The dipole moment μ_z of 2-pyrimidinone from energy bounds alone

2-Pyrimidinone, C₄H₄N₂O, is the planar ring NH–C(O)–N–CH–CH–CH, numbered 1 to 6 in that order, with O7 on C2. The ring atoms lie on a circle in the yz plane, with z pointing from its centre to N1 and numbers increasing from +z towards +y, and outside bonds are radial. It has N1–C2 = 1.41, C2–N3 = 1.40, N3–C4 = 1.30, C4–C5 = 1.43, C5–C6 = 1.37, C6–N1 = 1.36, C2–O7 = 1.21, N–H = 1.01 and C–H = 1.09 Å. Ĥ is the Coulomb Hamiltonian of 8 π electrons (42 more are frozen) in 7 orbitals: π₁² π₂² π₃² π₄² of Hartree–Fock (RHF) in cc-pVDZ, and the 3 virtual π combinations closest to the STO-3G space. Its rounded integrals define a finite-basis problem, not the continuum one. Energies are in mEh, with totals counted from E(RHF) = −337.586 Eh. The Fock levels are π₁ −624 (34% on N1), π₂ −493 (38% on O7), π₃ −467 (34% on C4), π₄ −335 (34% on C5), π₅ 165 (33% on C4), π₆ 250 (35% on C2) and π₇ 408 (22% on C2). Percentages are uncertified weights of orbitals on atoms and, below, of vectors in excitations i → a of the RHF determinant (only the largest are listed).

ψ is the lowest of 490 ¹A′ states (in Cs), and A is the dipole moment μ_z, Σqz over all charges q, about the centre of nuclear charge (in D). Operators are projected on these states. Enclose ⟨A⟩ in ψ from the concavity of the lowest energy of Ĥ + λA, using a sharp floor under the second level and these trial states, found anew at each λ in fixed orbitals: configuration interaction truncated by excitation rank. Bounds are rounded outwards. Widths are taken from the printed bounds; other table entries, intermediate steps and diagnostics use unrounded values.

As exceptions, the worked example's bounds on ⟨A⟩, its δ, each λ* and ratios quoted in the text come from the printed numbers. The Ritz bound U is rounded up, and Temple's L down.

Shell by shell, RHF gives 4.545 (frozen electrons) − 2×2.397 (π₁) − 2×3.036 (π₂) + 2×3.116 (π₃) + 2×0.245 (π₄) ≈ 0.40. A's spectrum lies between A₋ = −25.7 and A₊ = 32.8. With ψ as a trial state, the lowest ¹A′ level of Ĥ + λ(A − 0.4) obeys E₀(λ) ≤ E₀(0) + λ(⟨A⟩ − 0.4). So ⟨A⟩ is enclosed by a Ritz bound U ≥ E₀(0) and Temple's L = E − σ²/(β − E) ≤ E₀(±λ), where E and σ are a trial state's mean energy and spread. β is the second level (at λ = 0, 75% π₄ → π₅) rounded down, and is proved by an untimed Cholesky factorization after lifting the lowest state. λ is in mEh per D.

CISDT (255 functions) has U = −65.6. At λ = 20, L = −90.60 − 61.722²/(191 + 90.60) ≈ −104.2, so ⟨A⟩ ≥ 0.4 + (−104.2 + 65.6)/20 ≈ −1.6. At λ = −20, L = −96.48 − 68.401²/(103 + 96.48) ≈ −120.0, so ⟨A⟩ ≤ 0.4 + (−65.6 + 120.0)/20 ≈ 3.2.
λ | E | σ | β | L | ⟨A⟩
−100 | −871.8 | 93.4 | −875 | none | –
−50 | −256.2 | 79.3 | −145 | −312.8 | ≤ 5.4
−20 | −96.5 | 68.4 | 103 | −120.0 | ≤ 3.2
−10 | −73.7 | 70.7 | 151 | −96.1 | ≤ 3.5
−5 | −67.9 | 71.5 | 169 | −89.5 | ≤ 5.2
0 | −65.7 | 71.4 | 183 | −86.2 | –
5 | −66.9 | 70.4 | 193 | −86.0 | ≥ −3.7
10 | −71.4 | 68.5 | 198 | −88.9 | ≥ −2.0
20 | −90.6 | 61.7 | 191 | −104.2 | ≥ −1.6
50 | −235.0 | 37.6 | 13 | −240.8 | ≥ −3.2
100 | −818.4 | 64.2 | −501 | −831.4 | ≥ −7.3

Summed over excited states, the uncertified curvature −E₀″(0) is χ = 2×1.50²/252 (75% π₄ → π₅) + 2×2.58²/370 (41% π₄ → π₆) + 2×2.24²/428 (28% π₃ → π₅) + 2×2.91²/442 (15% π₃ → π₅) + … ≈ 0.135. If the uncertainty δ = U − L(0) = 20.6 and χ stayed constant, ±λ would give a width of 2δ/λ + χλ, which is least, 4.7, at λ* = √(41.2/0.135) ≈ 17. Of the actual 4.8, rounding aside, about 59% comes from curvature, 35% from the errors of L and the rest from the error of U.

For each trial space, trying round λ in a range set by λ*, the excitation gap and A's spread, and with the width in units of 0.106, the distance from RHF's 0.403 to the uncertified true 0.509:
trial | dimension | ms each | δ | λ* | best λ tried | lower | upper | width
RHF | 1 | <0.1 | 330 | 70 | ±20 | −20 | A₊ | 500
CISD | 91 | 0.4 | 25 | 19 | ±20 | −2.3 | 4.3 | 62
CISDT | 255 | 2 | 21 | 17 | ±20 | −1.6 | 3.2 | 45
CISDTQ | 420 | 9 | 0.57 | 2.9 | ±2 | 0.09 | 0.94 | 8.0
CISDTQ5 | 480 | 13 | 0.34 | 2.2 | ±2 | 0.20 | 0.83 | 5.9

From CISDT to CISDTQ5, δ shrinks 62-fold and the width 7.6-fold. Every interval contains the RHF value, 0.403, so the direction of the correlation shift is not decided. ⟨A⟩ is positive, as CISDTQ is the first to prove. Of the uncertified shift, 0.106, changes of occupation (chiefly π₂ −0.039, π₃ −0.052, π₄ −0.060, π₅ +0.075 and π₆ +0.058) supply 0.179. The other −0.073 is off-diagonal, A_pq times the density matrix, with its largest terms from π₄–π₅ (2×1.79×(−0.0675) ≈ −0.24), π₃–π₅ (2×2.50×0.0392 ≈ 0.20) and π₃–π₆ (2×1.23×0.0458 ≈ 0.11).